Weighted cluster bounds for the spinless t–V model on the honeycomb lattice at n = 1/4

Spinless fermions move on an infinite two-dimensional lattice with sites A and B in each cell. Each cell's bonds, with the far end's cell offset in brackets, are A–B, B–A(1,0), B–A(0,1). Each site has three bonds.

  H = Σ_bonds [−t T_ij + V n_i n_j],

with T_ij = c†_i c_j + h.c. and n_i = c†_i c_i. Here t = 1 and V = 1.5. There are n = 1/4 fermions per site, or 1/2 per cell, and e is the ground-state energy per site. How well do clusters of 2 to 14 sites bound e from below?

Bounds are rounded outwards (lower ones down, upper ones up), and a tiny safety margin can shift even round values. Unless stated otherwise, gaps and percentages come from the printed numbers.

Single bonds. First write H as a sum of two-site operators h.
  3 per cell: h = −T_12 + 1.5 n_1 n_2. With N = 0 to 2 fermions the lowest levels are 0, −1 and 1.5.
A bond holds N = 1/2 on average, and the cheapest mixture has N = 0 and 1, with weights 1/2 and 1/2, so e ≥ 3/2 × [1/2 × (0) + 1/2 × (−1)] = −0.7500.

Upper bounds come from trial states. Uncorrelated sites, filled at random, have energy 9/64. A Hartree–Fock state with about equal densities on all sites gives e ≤ −0.4806. Separate strips holding 11/12 of the bonds, in matrix-product states of bond dimension 20, give e ≤ −0.4571. A gap is the distance from a lower bound to −0.4806, relative to the energy 9/64 + 0.4806 ≈ 0.6212 gained over the uncorrelated sites.

Anderson's clusters. Averaging a ground state over the lattice's symmetries keeps its energy and gives equivalent terms equal means. All sites are equivalent. So if a cluster operator h has the same total coefficient, for each type of term, as one cell of H − μ Σ n_i, then 2e − 0.5μ = ⟨h⟩, which is at least the lowest level λ of h over all sectors of particle number. Each bound has its own best μ, and a cluster's means refer to a mixture of the lowest states of h with the right density. The table gives the lower bound on e when each total is shared equally, and when the shares are optimized. Sites are named by position, so B10 is site B of cell (1,0).
row | sites | shape | bonds | largest sector | equal weights | optimized | gap | seconds
(a) | A00 B00 A01 | path | 2 | 3 | −0.7955 | −0.7501 | 43% | <0.1
(b) | A00 B00 A01 A10 | star | 3 | 6 | −0.8661 | −0.7501 | 43% | <0.1
(c) | A01 B01 A10 B10 A11 | path | 4 | 10 | −0.7254 | −0.6974 | 35% | <0.1
(d) | A00 B00 A01 B01 A10 | tree | 4 | 10 | −0.7354 | −0.6713 | 31% | <0.1
(e) | B00 A01 B01 A10 B10 A11 | 6-ring | 6 | 20 | −0.6027 | −0.6027 | 20% | <0.1
(f) | A01 B01 A02 B10 A11 B11 | tree | 5 | 20 | −0.7028 | −0.6306 | 24% | <0.1
(g) | A00 B00 A01 B01 A10 B10 A11 | 6-ring, one dangling site | 7 | 35 | −0.6305 | −0.5911 | 18% | <0.1
(h) | A01 B01 A02 B02 B10 A11 B11 | tree | 6 | 35 | −0.6992 | −0.6210 | 23% | <0.1
(i) | A01 B01 A02 B02 B10 A11 B11 A12 | 6-ring, two dangling sites | 8 | 70 | −0.6289 | −0.5764 | 15% | 0.1
(j) | A01 B01 A02 A10 B10 A11 B11 A20 | tree | 7 | 70 | −0.7224 | −0.6079 | 20% | 0.1
(k) | A01 B01 A02 B02 B10 A11 B11 A12 A21 | 6-ring, three dangling sites | 9 | 126 | −0.6209 | −0.5696 | 14% | 0.2
(l) | B00 A01 B01 A02 B02 A10 B10 A11 B11 A12 | two 6-rings | 11 | 252 | −0.5933 | −0.5731 | 15% | 0.3
(m) | A01 B01 A02 B02 B10 A11 B11 A12 B12 A21 | 6-ring, four dangling sites | 10 | 252 | −0.6269 | −0.5666 | 14% | 0.4
(n) | A01 B01 A02 B02 A10 B10 A11 B11 A12 A20 B20 A21 | two 6-rings, two dangling sites | 13 | 924 | −0.6162 | −0.5658 | 14% | 1
(o) | B02 A11 B11 A12 B12 A13 B20 A21 B21 A22 B22 A31 | 6-ring, six dangling sites | 12 | 924 | −0.6384 | −0.5634 | 13% | 0.6
(p) | A01 B01 A02 B02 B10 A11 B11 A12 B12 A20 B20 A21 B21 A22 | three 6-rings, one dangling site | 16 | 3432 | −0.5874 | −0.5522 | 12% | 9
(q) | A02 B02 A03 A11 B11 A12 B12 A13 B20 A21 B21 A22 B22 A31 | 6-ring, eight dangling sites | 14 | 3432 | −0.6378 | −0.5565 | 12% | 2
With equal weights (b), (g), (h), (i), (j), (k), (m), (n), (o) and (q) each lose to some smaller cluster. Optimized, (i) with 8 sites beats every equal-weight row. At equal size, optimized (m) beats (l) and (o) beats (n) despite having fewer bonds.

Number the sites as listed, from 1. Row (c) has bonds 12 25 34 45. Its optimized weights, at μ = −1.78, round to
  h = −1.14(T_12 + T_34)/2 − 1.86(T_25 + T_45)/2 + 1.68(n_1 n_2 + n_3 n_4)/2 + 2.82(n_2 n_5 + n_4 n_5)/2 + 0.46(n_1 + n_3)/2 + 1.88(n_2 + n_4)/2 + 1.22 n_5.
With 0, 1, 2, … fermions the lowest levels are about 0.00, −0.505, −0.504, 0.36, 3.03, 8.06. The proved minimum gives e ≥ [−0.5050 − 1.78 × 0.5]/2 = −0.6975. A separate certificate, not shown, has less rounded coefficients, and its own minimum over all particle numbers gives −0.6974.

Row (d) has bonds 12 23 25 34. Its optimized weights, at μ = −1.18, round to
  h = −0.97(T_12 + T_25)/2 − 1.29 T_23 − 0.74 T_34 + 2.86(n_1 n_2 + n_2 n_5)/2 + 0.86 n_2 n_3 + 0.78 n_3 n_4 − 0.35(n_1 + n_5)/2 + 1.25 n_2 + 1.18 n_3 + 0.28 n_4.
The levels are about 0.00, −0.752, −0.753, −0.754, 1.18, 6.86. The proved minimum gives e ≥ [−0.7539 − 1.18 × 0.5]/2 ≥ −0.6720. A separate certificate with less rounded coefficients gives −0.6713.

Row (f) has bonds 12 23 25 45 56. Its optimized weights, at μ = −1.24, round to
  h = −1.61(T_12 + T_23 + T_45 + T_56)/4 − 1.39 T_25 + 4.26(n_1 n_2 + n_2 n_3 + n_4 n_5 + n_5 n_6)/4 + 0.24 n_2 n_5 − 0.05(n_1 + n_3 + n_4 + n_6)/4 + 2.53(n_2 + n_5)/2.
The levels are about 0.00, −0.641, −0.642, −0.50, −0.37, 1.88, 6.98. The proved minimum gives e ≥ [−0.6416 − 1.24 × 0.5]/2 = −0.6308. A separate certificate with less rounded coefficients gives −0.6306.

Row (k) has bonds 12 23 26 34 48 56 67 78 79. In its certificate, at μ = −1.31, h is the sum over rows of the coefficient times the average of the operators.
operators | equal share | mean at equal shares (uncertified) | optimized coefficient, rounded
T_ij, total −3:
  T_12, T_79 | 2/9 | 0.57 | −0.26
  T_23, T_78 | 2/9 | 0.60 | −0.77
  T_26, T_67 | 2/9 | 0.37 | −1.18
  T_34, T_48 | 2/9 | 0.30 | −0.61
  T_56 | 1/9 | 0.24 | −0.18
n_i n_j, total 4.5:
  n_1 n_2, n_7 n_9 | 2/9 | 0.002 | 1.21
  n_2 n_3, n_7 n_8 | 2/9 | 0.01 | 0.97
  n_2 n_6, n_6 n_7 | 2/9 | 0.04 | 1.3
  n_3 n_4, n_4 n_8 | 2/9 | 0.01 | 0.3
  n_5 n_6 | 1/9 | 0.001 | 0.72
n_i, total 2.62:
  n_1, n_9 | 2/9 | 0.20 | 0.01
  n_2, n_7 | 2/9 | 0.43 | 1
  n_3, n_8 | 2/9 | 0.26 | 0.65
  n_4 | 1/9 | 0.18 | 0.34
  n_5 | 1/9 | 0.09 | −0.01
  n_6 | 1/9 | 0.20 | 0.63
The levels are about 0.00, −0.472, −0.487, −0.482, −0.39, −0.10, 0.55, 1.72, 3.78, 7.12. The proved minimum gives e ≥ [−0.4869 − 1.31 × 0.5]/2 ≥ −0.5710. A separate certificate with less rounded coefficients gives −0.5696. Equal weights let ⟨T_23⟩ exceed ⟨T_56⟩ by 0.36, and the optimum brings both to about 0.40.

Reweighting (k) gains 0.0513, or 37% of its gap at equal weights. By the unrounded bounds of separate runs, reweighting only n_i gives 55% of that gain, only n_i n_j gives 38% and only T_ij gives 16%. Reweighting all but n_i gives 55%, all but n_i n_j gives 98% and all but T_ij gives 73%.

The gap 0.0890 of (k) splits among the terms of H by the difference of their uncertified means:
term | coefficient per site | mean in the bound | in the best trial state | part of the gap
T_ij | −1.5 | 0.3965 | 0.3644 | 0.048
n_i n_j | 2.25 | 0.0112 | 0.0293 | 0.041

Result: −0.5522 ≤ e ≤ −0.4806, a gap of 12%. The lower bound comes from row (p), by a separate certificate that is not shown.